Ising network of seven spins with a uniform cavity mode

With Pauli matrices X, Y, Z, and no cut-off on the quanta, whose energy is the unit,
H = h + a†a + gV(a + a†), g = 0.3,
h = 0.5(X₁ + X₂ + X₃ + X₄ + X₅ + X₆ + X₇) + 0.5(Z₁Z₂ + Z₂Z₃ + Z₂Z₆ + Z₃Z₄ + Z₃Z₅ + Z₄Z₅ + Z₅Z₆ + Z₅Z₇),
V = Z₁ + Z₂ + Z₃ + Z₄ + Z₅ + Z₆ + Z₇.
Enclose the lowest energy E.

Bounds are rounded outwards (lower ones down, upper ones up). Gaps come from the printed numbers.

h has the lowest level −4.488. With |A|² = A†A, dropping |a + gV|² leaves h − 0.09V² ≥ −4.969, where
V² = 7 + 2(Z₁Z₂ + Z₁Z₃ + Z₁Z₄ + Z₁Z₅ + Z₁Z₆ + Z₁Z₇ + Z₂Z₃ + Z₂Z₄ + Z₂Z₅ + Z₂Z₆ + Z₂Z₇ + Z₃Z₄ + Z₃Z₅ + Z₃Z₆ + Z₃Z₇ + Z₄Z₅ + Z₄Z₆ + Z₄Z₇ + Z₅Z₆ + Z₅Z₇ + Z₆Z₇).
The bound ignores the commutators
C = [h, V] = −i(Y₁ + Y₂ + Y₃ + Y₄ + Y₅ + Y₆ + Y₇),
D = [V, C] = −2(X₁ + X₂ + X₃ + X₄ + X₅ + X₆ + X₇),
C†C = 7 + 2(Y₁Y₂ + Y₁Y₃ + Y₁Y₄ + Y₁Y₅ + Y₁Y₆ + Y₁Y₇ + Y₂Y₃ + Y₂Y₄ + Y₂Y₅ + Y₂Y₆ + Y₂Y₇ + Y₃Y₄ + Y₃Y₅ + Y₃Y₆ + Y₃Y₇ + Y₄Y₅ + Y₄Y₆ + Y₄Y₇ + Y₅Y₆ + Y₅Y₇ + Y₆Y₇).

Eigenstates have ⟨[H, Va]⟩ = ⟨(C − V)a − gV²⟩ = 0. Adding cg times this and its adjoint turns the square into |a + g(1 − c)V − gcC|², and leaves h − g²[(1 + c²)V² − c(1 − c)D + c²C†C]. Its lowest level, a lower bound on E for any c, is at least −4.905 at c = 0.1, −4.890 at 0.15, −4.887 at 0.2, −4.894 at 0.25 and −4.912 at 0.3 (near the best of eleven values tried, 50 ms in all). For c = 0.2 the operator is
h − 0.0936V² + 0.0144D − 0.0036C†C = −0.6804 + 0.4712(X₁ + X₂ + X₃ + X₄ + X₅ + X₆ + X₇) − 0.0072(Y₁Y₂ + Y₁Y₃ + Y₁Y₄ + Y₁Y₅ + Y₁Y₆ + Y₁Y₇ + Y₂Y₃ + Y₂Y₄ + Y₂Y₅ + Y₂Y₆ + Y₂Y₇ + Y₃Y₄ + Y₃Y₅ + Y₃Y₆ + Y₃Y₇ + Y₄Y₅ + Y₄Y₆ + Y₄Y₇ + Y₅Y₆ + Y₅Y₇ + Y₆Y₇) + 0.3128(Z₁Z₂ + Z₂Z₃ + Z₂Z₆ + Z₃Z₄ + Z₃Z₅ + Z₄Z₅ + Z₅Z₆ + Z₅Z₇) − 0.1872(Z₁Z₃ + Z₁Z₄ + Z₁Z₅ + Z₁Z₆ + Z₁Z₇ + Z₂Z₄ + Z₂Z₅ + Z₂Z₇ + Z₃Z₆ + Z₃Z₇ + Z₄Z₆ + Z₄Z₇ + Z₆Z₇).

The adiabatic bound works with the coordinate q = (a + a†)/2 instead. The zero-point energy of an oscillator of frequency κ gives a†a ≥ (1 − κ²)q² − (1 − κ)/2, and what is left can be minimized at each q. The lowest level of h + 0.6qV is concave in q, so it lies above its chords, and its slope is at most 4.2 in size. At q = 0, ±0.4, …, ±2.8 it is at least −4.488, −4.813, −5.348, −5.983, −6.693, −7.489, −8.405, −9.477. With κ = 0.3 the worst piece is −4.078 − 1.5875q + 0.91q² − 0.35, at q ≈ 0.872, so E ≥ −5.121. A finer and wider grid gives −5.114 at κ = 0.35, and a coherent state at q = 0.7 gives E ≤ −4.712.

Ritz gives −4.694 with 1 quantum, −4.770 with 2, −4.8042 with 4 and −4.8066712 with 8. From below, E ≥ x if every 128×128 pivot Fₙ = h + n − x − (n + 1)g²VFₙ₊₁⁻¹V is positive, where a completed square shows Fₙ ≥ n/2 for large n. With that and Ritz at 27 quanta, E is in [−4.8066751, −4.8066750] (0.4 s). Relative to the shift from h's level (≈ 0.319) the gaps are 51% (square), 25% (commutator) and 96% (adiabatic).

uncertified means | h | V² | D | C†C
lowest level at c = 0 | −4.34 | 6.96 | 9.57 | 7.19
at c = 0.2 | −4.32 | 7.14 | 9.00 | 7.25
Ritz state, with ⟨a†a⟩ ≈ 0.42 | −4.26 | 6.90 | 8.32 | 8.70

As g varies, with the lower bounds on the left:
g | square | commutator (c) | adiabatic (κ) | E | coherent state
0.075 | −4.512 | −4.506 (0.2) | −4.545 (0.9) | [−4.501, −4.500] | −4.487
0.15 | −4.587 | −4.563 (0.2) | −4.669 (0.75) | [−4.545, −4.544] | −4.487
0.225 | −4.728 | −4.677 (0.2) | −4.850 (0.55) | [−4.633, −4.632] | −4.541
0.3 | −4.969 | −4.887 (0.2) | −5.114 (0.35) | [−4.807, −4.806] | −4.712
0.45 | −6.775 | −6.733 (0.05) | −7.001 (0.05) | [−6.568, −6.567] | −6.500
0.6 | −13.924 | −13.916 (0.02) | −14.369 (0) | [−13.875, −13.874] | −13.861